Weighted cluster bounds for the Hubbard model on a two-dimensional net with hexagons, 8-rings and four sites per cell at n = 1/2

Spin-½ electrons move on an infinite two-dimensional lattice with sites A, B, C and D in each cell. Each cell's bonds, with the far end's cell offset in brackets, are of four types:
  α: A–C, C–D(1,0)
  β: B–C
  γ: B–D, B–A(1,0)
  δ: C–C(1,1)
Coordination numbers are 2 for A and D, 3 for B, and 5 for C.

  H = −Σ_bonds t T_ij + Σ_sites U d_i,

with T_ij = Σ_σ (c†_iσ c_jσ + h.c.), n_i = n_i↑ + n_i↓ and d_i = n_i↑ n_i↓. Here t = 1 and U = 4. There are n = 1/2 electrons per site, or 2 per cell, and e is the ground-state energy per site. How well do clusters of 2 to 8 sites, and stars, bound e from below?

Bounds are rounded outwards (lower ones down, upper ones up), and levels are rounded down unless marked “about”. Unless stated otherwise, gaps and percentages come from the printed numbers.

Single bonds. Sharing each site's terms equally among its bonds writes H − μ Σ n_i, with μ = −2.4, as a sum of two-site operators h.
  α, 2 per cell (1 = A, 2 = C): h = −T_12 + 2 d_1 + 0.8 d_2 + 1.2 n_1 + 0.48 n_2. With N = 0 to 4 electrons the lowest levels are 0, 0.84 − 0.04√706 ≥ −0.2229, 0.0503, 3.92 − 0.04√1201 ≥ 2.5337 and 6.16.
  β, 1 per cell (1 = B, 2 = C): h = −T_12 + (4/3) d_1 + 0.8 d_2 + 0.8 n_1 + 0.48 n_2. The levels are 0, 0.64 − 0.04√641 ≥ −0.3728, −0.3057, 1.8994 and 352/75.
  γ, 2 per cell (1 = B, 2 = D): h = −T_12 + (4/3) d_1 + 2 d_2 + 0.8 n_1 + 1.2 n_2. The levels are 0, 1 − 0.2√26 ≥ −0.0199, 0.6109, 53/15 and 22/3.
  δ, 1 per cell (1 = C, 2 = C): h = −T_12 + 0.8(d_1 + d_2) + 0.48(n_1 + n_2). The levels are 0, −0.52, 1.36 − 0.4√26 ≥ −0.6797, 1.24 and 3.52.
A cell has ⟨Σ n_i⟩ = 2, so e ≥ [2 × (−0.2229) − 0.3728 + 2 × (−0.0199) − 0.6797 − 2.4 × 2]/4 ≥ −1.5846.

Stars. Give each site its own terms, with μ = −0.5, and half of each of its bonds. Its neighbours then enter through a single orbital 2, with hopping ½√(Σt²).
  A and D: Σt² = 2 × 1², so h = −√0.5 T_12 + 4 d_1 + 0.5 n_1, with lowest levels 0, −0.5, −0.8490, 2.75 − 0.25√89 ≥ 0.3915 and 5 for N = 0 to 4.
  B: Σt² = 3 × 1², so h = −√0.75 T_12 + 4 d_1 + 0.5 n_1, with lowest levels 0, 0.25 − 0.25√13 ≥ −0.6514, −1.1042, 2.75 − 0.25√93 ≥ 0.3390 and 5 for N = 0 to 4.
  C: Σt² = 5 × 1², so h = −√1.25 T_12 + 4 d_1 + 0.5 n_1, with lowest levels 0, 0.25 − 0.25√21 ≥ −0.8957, −1.5239, 2.75 − 0.25√101 ≥ 0.2375 and 5 for N = 0 to 4.
So e ≥ [2 × (−0.8490) − 1.1042 − 1.5239 − 0.5 × 2]/4 ≥ −1.3316.

Upper bounds come from trial states. Uncorrelated sites, filled at random so as to minimize just the on-site terms, have energy 0. A Hartree–Fock state in a doubled cell (local spins up to 0.19, hardly any net spin) gives e ≤ −0.8602. Separate strips holding 11/12 of the bonds, in matrix-product states of bond dimension 120, give e ≤ −0.8790. A gap is the distance from a lower bound to −0.8790, relative to the energy 0.8790 gained over the uncorrelated sites.

Anderson's clusters. Averaging a ground state over the lattice's symmetries keeps its energy and gives equivalent terms equal means. The equivalent sites are A ~ D. So if a cluster operator h has the same total coefficient, for each type of term, as one cell of H − μ Σ n_i, then 4e − 2μ = ⟨h⟩, which is at least the lowest level λ of h over all sectors of particle number and Sᶻ. Each bound has its own best μ, and a cluster's means refer to a mixture of the lowest states of h with the right density. Several clusters (I, II, …) may share h, and then their λ add. In equal sharing, each of them counts once for every symmetric copy that it has per cell. The table gives the lower bound on e when each total is shared equally, and when the shares are optimized. Sites are named by position, so B10 is site B of cell (1,0).
row | sites | shape | bonds | largest sector | equal weights | optimized | gap | seconds
(a) | A00 B00 C00; B00 C00 D00; B00 C00 C11 | path; path; path | 1α 1β; 1β 1γ; 1β 1δ | 9 | −1.6818 | −1.4644 | 67% | 0.2
(b) | B00 A10 C10; B00 C00 C11 | path; path | 1α 1γ; 1β 1δ | 9 | −1.4694 | −1.4454 | 64% | <0.1
(c) | A00 B00 C00 D00; B00 C00 B11 C11 | path; path | 1α 1β 1γ; 2β 1δ | 36 | −1.5156 | −1.4351 | 63% | 0.1
(d) | B00 C00 A10 C10; B00 A10 C10 C21 | path; path | 1α 1β 1γ; 1α 1γ 1δ | 36 | −1.4510 | −1.3529 | 54% | 0.2
(e) | A00 B00 C00 D00 C11 | tree | 1α 1β 1γ 1δ | 100 | −1.3812 | −1.3129 | 49% | <0.1
(f) | B00 C00 A10 C10 C11 | path | 1α 1β 1γ 1δ | 100 | −1.3341 | −1.3228 | 50% | 0.1
(g) | A00 B00 C00 D00 A10 C11 | tree | 1α 1β 2γ 1δ | 400 | −1.3775 | −1.2737 | 45% | 0.3
(h) | B00 C00 D00 A10 C10 C11 | tree | 1α 1β 2γ 1δ | 400 | −1.4221 | −1.2821 | 46% | 0.4
(i) | B00 C00 A10 B10 C10 D10 C11 | 6-ring, one dangling site | 2α 2β 2γ 1δ | 1225 | −1.2297 | −1.1804 | 34% | 1
(j) | C00 B01 A11 B11 C11 D21 C22 | tree | 2α 1β 1γ 2δ | 1225 | −1.3730 | −1.1237 | 28% | 2
(k) | C00 B01 A11 B11 C11 B21 D21 C22 | tree | 2α 1β 2γ 2δ | 4900 | −1.2431 | −1.1038 | 26% | 4
With equal weights (c), (g), (h), (j) and (k) each lose to some smaller cluster. Optimized, (i) with 7 sites beats every equal-weight row. At equal size, optimized (j) beats (i) despite having fewer bonds.

Number the sites as listed, from 1. Row (a) has bonds α 13, β 23 in I, β 12, γ 13 in II and β 12, δ 23 in III. Its optimized weights, at μ = −2.1, round to
  h on I = −2 T_13 − 0.38 T_23 + 5.5 d_1 + 0.93 d_2 + 1.06 d_3 + 2.27 n_1 + 0.3 n_2 + 1.14 n_3.
  h on II = −0.51 T_12 − 2 T_13 + 2.5 d_3 + 3.04 d_1 + 0.4 d_2 + 1.93 n_3 + 1.84 n_1 + 0.2 n_2.
  h on III = −0.11 T_12 − T_23 + 0.03 d_1 + 1.39 d_2 + 1.15 d_3 − 0.04 n_1 + 0.38 n_2 + 0.38 n_3.
With 0, 1, 2, … electrons the lowest levels are about 0.00, −0.491, −0.494, 0.29, 1.62, 6.49, 14.91 on I; 0.00, −0.364, −0.366, 0.43, 1.67, 7.19, 13.88 on II; 0.00, −0.63, −0.799, −0.796, −0.761, 1.35, 4.01 on III. The proved minima give e ≥ [−0.4942 − 0.3658 − 0.7994 − 2.1 × 2]/4 ≥ −1.4649. A separate certificate, not shown, has less rounded coefficients, and its own minima over all particle numbers give −1.4644.

Row (e) has bonds α 13, β 23, γ 24, δ 35. Its optimized weights, at μ = −1.41, round to
  h = −2 T_13 − T_23 − 2 T_24 − T_35 + 6.49 d_1 + 1.51 d_4 + 4 d_2 + 3.56 d_3 + 0.44 d_5 + 1.17 n_1 + 1.65 n_4 + 1.41 n_2 + 1.14 n_3 + 0.27 n_5.
The levels are about 0.00, −1.51, −2.432, −2.431, −1.89, −0.90, 0.77, 5.55, 11.31, 18.50, 27.28. The proved minimum gives e ≥ [−2.4320 − 1.41 × 2]/4 = −1.3130. A separate certificate with less rounded coefficients gives −1.3129.

Row (g) has bonds α 13, β 23, γ 24 25, δ 36. Its optimized weights, at μ = −1.14, round to
  h = −2 T_13 − T_23 − 2(T_24 + T_25)/2 − T_36 + 5.18 d_1 + 2.82(d_4 + d_5)/2 + 4 d_2 + 3.68 d_3 + 0.32 d_6 + 1.28 n_1 + (n_4 + n_5)/2 + 1.14 n_2 + 0.89 n_3 + 0.25 n_6.
The levels are about 0.00, −1.60, −2.60, −2.815, −2.815, −1.98, −1.03, 0.36, 2.10, 5.57, 10.63, 17.22, 25.12. The proved minimum gives e ≥ [−2.8148 − 1.14 × 2]/4 = −1.2737.

Row (k) has bonds α 35 57, β 45, γ 23 67, δ 15 58. In its certificate, at μ = −1.02, h is the sum over rows of the coefficient times the average of the operators.
operators | equal share | mean at equal shares (uncertified) | optimized coefficient, rounded
d_i on B, total 4:
  d_2, d_6 | 2/3 | 0.03 | 0.43
  d_4 | 1/3 | 0.03 | 3.57
d_i on C, total 4:
  d_1, d_8 | 2/3 | 0.002 | 0.07
  d_5 | 1/3 | 0.17 | 3.93
n_i on B, total 1.02:
  n_2, n_6 | 2/3 | 0.69 | 1.28
  n_4 | 1/3 | 0.43 | −0.26
n_i on C, total 1.02:
  n_1, n_8 | 2/3 | 0.15 | −0.01
  n_5 | 1/3 | 0.90 | 1.03
The terms that leave no choice add −2(T_35 + T_57)/2 − T_45 − 2(T_23 + T_67)/2 − (T_15 + T_58)/2 + 8(d_3 + d_7)/2 + 2.04(n_3 + n_7)/2.
The levels are about 0.00, −1.34, −2.23, −2.334, −2.375, −2.376, −2.358, −2.330, −2.15, −1.95, −1.02, 1.01, 3.51, 6.92, 11.58, 17.48, 24.16. The proved minimum gives e ≥ [−2.3759 − 1.02 × 2]/4 ≥ −1.1040. A separate certificate with less rounded coefficients gives −1.1038. Equal weights let ⟨n_5⟩ exceed ⟨n_1⟩ by 0.75, and the optimum brings both to about 0.54.

Reweighting (k) gains 0.1393, or 38% of its gap at equal weights. By the unrounded bounds of separate runs, reweighting only n_i gives 80% of that gain and only d_i gives 61%.

The gap 0.2248 of (k) splits among the terms of H by the difference of their uncertified means:
term | coefficient per site | mean in the bound | in the best trial state | part of the gap
T_ij on α bonds | −0.5 | 0.582 | 0.662 | −0.040
T_ij on β bonds | −0.25 | 0.975 | 0.739 | 0.059
T_ij on γ bonds | −0.5 | 0.941 | 0.711 | 0.115
T_ij on δ bonds | −0.25 | 0.674 | 0.427 | 0.062
d_i on A and D | 2 | 0.009 | 0.011 | 0.004
d_i on B | 1 | 0.014 | 0.028 | 0.014
d_i on C | 1 | 0.038 | 0.049 | 0.011

Result: −1.1038 ≤ e ≤ −0.8790, a gap of 26%. The lower bound comes from the separate certificate for row (k). The best mean-field energy found, −0.8602, is too high by 0.0188 to 0.2436.